Two charged anyons with statistics parameter 2/3 in a trap, between two solvable couplings

Two anyons in a plane gain the phase exp(iπα), α = 2/3, on exchange, and their wavefunction vanishes at contact. They have H = ½(p₁² + p₂² + r₁² + r₂²) + V in oscillator units, with V = 3/r at distance r. E is the lowest level with relative angular momentum α and an unexcited centre of mass.

Bounds are rounded outwards (lower ones down, upper ones up), and λ's fraction of the way between the solvable couplings is rounded down. Relative errors come from the printed numbers.

Write the state as f(r) times the free r^(2/3) exp(−r²/4). On f, H = 8/3 + K + V, and means ⟨…⟩ have the weight r^(7/3) exp(−r²/2). Here Krᵏ = k rᵏ − k(k + 4/3) rᵏ⁻². With V = λ/r and ε = E − 8/3, f = Σcₖrᵏ needs k(k + 4/3)cₖ = λcₖ₋₁ + (k − 2 − ε)cₖ₋₂, with c₀ = 1.

To end at degree 1 the series needs ε = 1, and then c₁ = (3/7)λ and c₂ = −3/20 + (9/140)λ². The largest zero of c₂, λ² = 7/3, λ ≈ 1.52753, gives the nodeless ground state f ≈ 1 + 0.6547r.

To end at degree 2 the series needs ε = 2, and then c₁ = (3/7)λ, c₂ = −3/10 + (9/140)λ² and c₃ = −(51/910)λ + (9/1820)λ³. The largest zero of c₃, λ² = 34/3, λ ≈ 3.36650, gives likewise f ≈ 1 + 1.443r + 0.4286r².

ε(λ) is concave, being a minimum of linear functions, and λ = 3 lies at least 0.80070 of the way from 1.52753 to 3.36650, so ε ≥ 1 + 0.80070 ≥ 1.800. The two exact states, used as trial states, give the tangents 1 + 1.47247 × 0.59430 ≤ 1.8751 and 2 − 0.3665 × 0.50167 ≤ 1.8162, whose slopes are their means of 1/r. The chord can be rescaled. Give the first problem 0.21 of the relative kinetic energy and 0.162 of the trap, and the second the rest. They use 1.52753(0.21³ × 0.162)^¼ + 3.36650(0.79³ × 0.838)^¼ ≈ 2.9997 of λ, so ε ≥ (8/3)√(0.21 × 0.162) + (11/3)√(0.79 × 0.838) − 5/3 ≥ 1.8085.

At λ = 3 itself, take ε = 1.74, the best from a scan, and stop at degree 2, working with exact coefficients and rounding only for display:
f ≈ 1 + (9/7)r + 0.31757r²
(K + V − 1.74)f ≈ 0.001286r + 0.08257r².
Both are positive, so Barta gives ε ≥ 1.74.

⟨Krᵏ⟩ = 0 and ⟨r⟩ = μ = √2 Γ(13/6)/Γ(5/3) ≈ 1.695560 give ⟨r²⟩ = 10/3, ⟨r³⟩ = (13/3)μ and ⟨r⁴⟩ = 160/9. So Barta's unrounded f has ⟨f²⟩ ≈ 20.780, mean 1.74 + 0.073727 and variance 0.000472. The series ends at degree 3 with one change of sign at λ ≈ 1.732, where the second level is therefore at least 3, and it rises with λ, so Temple subtracts 0.000472/(3 − 1.813727).

Against the estimate ε ≈ 1.81348197 from 14 powers:
method | ε | relative error
chord | ≥ 1.800 | 0.74%
rescaled chord | ≥ 1.8085 | 0.27%
series of degree 2 | ≥ 1.74 | 4.1%
Temple | ≥ 1.81332 | 0.0089%
better tangent | ≤ 1.8162 | 0.15%
mean of Barta's f | ≤ 1.81373 | 0.014%
Hence 4.47998 ≤ E ≤ 4.48040.